Ising model on the quartz net, with J₁, J₂, J₃, J₄ and h

The infinite quartz net has sites (1,0,0), (0,1,1), (1,1,2), repeated with periods (2,0,0), (0,2,0) and (0,0,3), with metric R² = 2x² + 2xy + 2y² + z². Each site has a spin σ = ±1, and H = Σ J σᵢσⱼ − Σ h σᵢ, counting each pair once, with couplings labelled by symmetry class.

class | R² | example | pairs per site
1 | 3 | (1,0,0) to (0,1,1) | 2
2 | 6 | (1,0,0) to (1,1,2) | 2
3 | 7 | (−1,0,0) to (0,1,1) | 2
4 | 8 | (1,0,0) to (1,2,0), ends share 1 class-1 neighbour | 2

Bound the ground-state energy per site, E₀, for (J₁, J₂, J₃, J₄, h) = (−5, 3, −1, 3, 6), (12, 2, 4, 3, 50), (4, 1, 3, 3, 30) and (8, 8, 7, 4, 21).

With spatial averages M = ⟨σ⟩ and C = ⟨σᵢσⱼ⟩, the energy per site is E = 2J₁C₁ + 2J₂C₂ + 2J₃C₃ + 2J₄C₄ − hM. An inequality that holds in every state of a small cluster can be averaged over all the cluster's symmetry images. That makes it a linear constraint on these moments in any configuration, periodic or not. Below, a, b, c, … are the values on a cluster's sites, in order, and brackets give the classes of their pairs. Each step adds a constraint that the last optimum violates, and minimizes E again. The steps were picked from a wider search, with the final certificate known.

For (−5, 3, −1, 3, 6), E = −6M − 10C₁ + 6C₂ − 2C₃ + 6C₄. Term by term, E ≥ −30 at the moments (M, C₁, C₂, C₃, C₄) = (1, 1, −1, 1, −1).
On the pair a (1,0,0), b (1,2,0) [in class 4], L₁ = ⟨(1−a)(1−b)⟩ = 1 − 2M + C₄ ≥ 0. It was −2 at the last optimum; now linear programming gives E ≥ −24 at (0, 1, −1, 1, −1).
On the triangle a (1,0,0), b (−1,2,0), c (0,1,1) [ac, bc in class 1; ab in 4], ⟨(a+b−c)²⟩ = 3 − 4C₁ + 2C₄ ≥ 1, as the sum is odd, so L₂ = 1 − 2C₁ + C₄ ≥ 0. It was −2; now E ≥ −18 at (1, 1, −1, 1, 1).
On (1,0,0), (1,1,2) [in class 2], L₃ = ⟨(1−a)(1−b)⟩ = 1 − 2M + C₂ ≥ 0. It was −2; now E ≥ −14 at (0, 0, −1, 1, −1).
On (1,0,0), (1,2,0), (1,1,2) [ac, bc in 2; ab in 4], (a+b+c)² ≥ 1 gives L₄ = 1 + 2C₂ + C₄ ≥ 0. It was −2; now E ≥ −12 at (0, 1, −1, 1, 1).
On (1,0,0), (0,1,1), (1,−1,2) [ab in 1; ac in 2; bc in 3], (a−b+c)² ≥ 1 gives L₅ = 1 − C₁ + C₂ − C₃ ≥ 0. It was −2; now E ≥ −10 at (1/3, 1/3, −1/3, 1/3, −1/3).
On the tetrahedron a (1,0,0), b (1,2,0), c (0,1,1), d (1,1,2) [ac, cd in 1; ad, bd in 2; bc in 3; ab in 4], ⟨(a+b−c+d−1)²⟩ = 5 − 4M − 4C₁ + 4C₂ − 2C₃ + 2C₄ ≥ 1, so L₆ = 2 − 2M − 2C₁ + 2C₂ − C₃ + C₄ ≥ 0. It was −2/3; now E ≥ −26/3 at (1/3, 1/3, −1/3, −1/3, −1/3).
The certificate is E + 26/3 = (1/3)L₁ + 3L₂ + (2/3)L₃ + (2/3)L₄ + 2L₆, in which no term is negative. From above, a search of periodic cells suggests σ = −1 only where 2x − 2y + 3z ≡ 0, 1 mod 6 (18-site cell). Per cell 12 of 36, 24 of 36, 24 of 36 and 24 of 36 pairs are antiparallel, which matches the optimum, so E₀ = −26/3.
Relative to the ordering energy (a uniformly random configuration’s energy minus this one’s), 26/3, the gap went 246%, 177%, 108%, 62%, 38%, 15%, 0, and dropping one constraint reopens it to 3.8% (L₁), 62% (L₂), 3.8% (L₃), 15% (L₄) or 15% (L₆). For general couplings the multipliers are (4J₁ − 4J₂ − 4J₃ + 8J₄ + h)/6 on L₁, 2J₃ − J₁ on L₂, (2J₂ + 8J₃ + h − 2J₁ − 4J₄)/3 on L₃, (2J₁ + 4J₂ + 4J₃ + 4J₄ − h)/6 on L₄ and −2J₃ on L₆. Varying J₄ alone, the proof holds for 11/4 ≤ J₄ ≤ 7/2.

For (12, 2, 4, 3, 50), E = −50M + 24C₁ + 4C₂ + 8C₃ + 6C₄. With L₁ to L₆, E ≥ −72 at (1, −1, 1, −1, 1).
On (1,0,0), (0,1,1) [in class 1], L₇ = ⟨(1−a)(1−b)⟩ = 1 − 2M + C₁ ≥ 0. It was −2; now E ≥ −38 at (0, −1, 0, −1, −1).
On the sites of L₂, (a+b+c)² ≥ 1 gives L₈ = 1 + 2C₁ + C₄ ≥ 0. It was −2; now E ≥ −36 at (1/3, −1/3, −1/3, −1, −1/3).
On (−1,0,0), (0,1,1) [in class 3], L₉ = ⟨(1−a)(1−b)⟩ = 1 − 2M + C₃ ≥ 0. It was −2/3; now E ≥ −92/3 at (1/3, −1/3, −1/3, −1/3, −1/3).
On the tetrahedron a (1,1,−1), b (1,0,0), c (1,2,0), d (0,1,1) [ab, ac, bd in 1; ad in 2; cd in 3; bc in 4], ⟨(a+b+c+d−1)²⟩ = 5 − 8M + 6C₁ + 2C₂ + 2C₃ + 2C₄ ≥ 1, so L₁₀ = 2 − 4M + 3C₁ + C₂ + C₃ + C₄ ≥ 0. It was −4/3; now E ≥ −76/3 at (1/3, −1/3, 1, −1/3, −1/3).
On the tetrahedron a (1,0,0), b (1,2,0), c (0,1,1), d (2,1,1) [ac, bd in 1; ad, bc in 3; ab, cd in 4], ⟨(a+b+c+d−1)²⟩ = 5 − 8M + 4C₁ + 4C₃ + 4C₄ ≥ 1, so L₁₁ = 1 − 2M + C₁ + C₃ + C₄ ≥ 0. It was −2/3; now E ≥ −25 at (1/2, 0, 0, 0, 0).
On a (1,0,0), b (1,2,0), c (0,1,1), d (2,1,1), e (1,1,2) [ac, bd, ce, de in 1; ae, be in 2; ad, bc in 3; ab, cd in 4], ⟨(a+b+c+d+e−2)²⟩ = 9 − 20M + 8C₁ + 4C₂ + 4C₃ + 4C₄ ≥ 1, so L₁₂ = 2 − 5M + 2C₁ + C₂ + C₃ + C₄ ≥ 0. It was −1/2; now E ≥ −24 at (1/3, −1/3, 1/3, −1/3, 1/3).
The certificate is E + 24 = 12L₇ + 2L₉ + 2L₁₀ + 2L₁₁ + 2L₁₂. Take σ = −1 only where 2x − 2y + 3z ≡ 0, 2 mod 6 (18-site cell). Per cell 24 of 36, 12 of 36, 24 of 36 and 12 of 36 pairs are antiparallel, which matches the optimum, so E₀ = −24.
Relative to the ordering energy, 24, the gap went 200%, 58%, 50%, 28%, 5.6%, 4.2%, 0, and dropping one constraint reopens it to 45% (L₇), 5.6% (L₉), 8.3% (L₁₀), 5.6% (L₁₁) or 4.2% (L₁₂). The simpler choice of σ = −1 only where x + y ≡ 0 mod 2 (3-site cell) has moments (1/3, −1/3, −1/3, −1/3, 1), so the certificate's nonzero term is L₁₁ = 2/3, and it lies 2·(2/3) = 4/3 above the lower bound.

For (4, 1, 3, 3, 30), E = −30M + 8C₁ + 2C₂ + 6C₃ + 6C₄. With L₁ to L₁₂, E ≥ −14 at (1/2, 0, 1/2, 0, 0).
The certificate is E + 14 = 3L₁ + 3L₇ + 3L₉ + L₁₁ + 2L₁₂. Take σ = −1 only at (1,0,0), (3,0,0), (1,1,2), (3,3,2), (2,1,4), (2,3,4), with periods (4,0,0), (0,4,0), (0,0,6) (24-site cell). Per cell 24 of 48, 12 of 48, 24 of 48 and 24 of 48 pairs are antiparallel, which matches the optimum, so E₀ = −14.
Relative to the ordering energy, 14, dropping one constraint reopens the gap to 14% (L₁), 14% (L₇), 43% (L₉), 4.8% (L₁₁) or 7.1% (L₁₂). As C₂ = 1/2 − (1/4)L₁ − (5/4)L₇ − (1/4)L₉ − (3/4)L₁₁ + L₁₂, any configuration within ε of E₀ has 1/2 − (3/4)ε ≤ C₂ ≤ 1/2 + (1/2)ε.

For (8, 8, 7, 4, 21), E = −21M + 16C₁ + 16C₂ + 14C₃ + 8C₄. With L₁ to L₁₂, E ≥ −55/2 at (−1/2, −1, −1, −1, 1).
On a (1,1,−1), b (1,0,0), c (3,0,0), d (1,2,0), e (2,−1,1), f (0,1,1), g (2,1,1), k (1,1,2), add these lines, whose means follow the arrows:
  −(c + d + e + f) − 2(a + b + g + k) → −12M
  ab + be + bf + cg + dg + gk → 6C₁
  3(ag + bk) + 2(af + dk) → 10C₂
  2(ac + bg + ek) + ce + df → 8C₃
  2(bd + fg) − (cd + ef) → 2C₄
Over 2⁸ states the least sum is −10, so L₁₃ = 5 − 6M + 3C₁ + 5C₂ + 4C₃ + C₄ ≥ 0. It was −3; now E ≥ −61/3 at (−1/3, −1/3, −1/3, −1, −1/3).
On a (−1,0,0), b (1,0,0), c (0,−1,1), d (2,−1,1), e (0,1,1), f (1,−1,2), g (−1,1,2), k (1,1,2), l (1,0,3), add:
  −(c + g) − 2(b + d + e + f + k + l) → −14M
  3eg + 2(bd + df + ek + fl + kl) + cf → 14C₁
  4(dl + el) + 2(ag + bf + bk) → 14C₂
  3gl + 2(ae + dk + ef) + bc + cg → 11C₃
  2(de + fk) + cd + gk → 6C₄
  ce + fg − 2ab → 0, in a further class 4′, with R² = 8
  cl − bg → 0, in a further class 6, with R² = 10
  ck + dg − 2ad → 0, in a further class 7, with R² = 15
Over 2⁹ states the least sum is −13, so L₁₄ = 13 − 14M + 14C₁ + 14C₂ + 11C₃ + 6C₄ ≥ 0. It was −14/3; now E ≥ −3823/225 at (19/75, 7/45, −89/225, −11/25, −47/225).
On a (−1,0,0), b (1,0,0), c (0,−1,1), d (2,−1,1), e (−2,1,1), f (0,1,1), g (−1,−1,2), k (1,−1,2), l (−1,1,2), m (1,1,2), o (−1,0,3), p (1,0,3), add:
  −4(a + b + o + p) − 6(d + e + g + m) − 8(c + f + k + l) → −72M
  6(ck + fl) + 4(ae + bd + cg + dk + el + fm + go + mp) → 44C₁
  5(ag + al + bk + bm + co + dp + eo + fp) → 40C₂
  6(dm + eg) + 5(af + bc + ko + lp) + 4(cl + fk) → 40C₃
  4(cd + ef + gk + lm) + 3(ce + df + gl + km) → 28C₄
  2(cf + kl) − 2(ab + op) → 0, in class 4′
  3(cm + dl + ek + fg) − 3(ad + be + gp + mo) → 0, in class 7
Over 2¹² states the least sum is −48, so L₁₅ = 12 − 18M + 11C₁ + 10C₂ + 10C₃ + 7C₄ ≥ 0. It was −2/3; now E ≥ −50/3 at (0, 1/3, −1/3, −1, −1/3).
The certificate is E + 50/3 = (1/33)L₄ + (47/132)L₉ + (5/22)L₁₃ + (91/132)L₁₄ + (17/33)L₁₅. Take σ = −1 only where 2x − 2y + 3z ≡ 0, 1, 2 mod 6 (18-site cell). Per cell 12 of 36, 24 of 36, 36 of 36 and 24 of 36 pairs are antiparallel, which matches the optimum, so E₀ = −50/3.
Relative to the ordering energy, 50/3, the gap went 65%, 22%, 1.9%, 0, and dropping one constraint reopens it to 0.16% (L₉), 0.56% (L₁₃), 18% (L₁₄) or 1.9% (L₁₅). Dropping just L₄ costs nothing. The simpler choice of σ = −1 only where 3x − 3y + z ≡ 0, 2, 4, 6 mod 9 (9-site cell) has moments (1/9, 1/3, −1/3, −7/9, −1/3), so the certificate's nonzero terms are L₁₃ = 2/9, L₁₄ = 8/9 and L₁₅ = 2/9, and it lies (5/22)·(2/9) + (91/132)·(8/9) + (17/33)·(2/9) = 7/9 above the lower bound.

The searches whose results were kept took 2 s.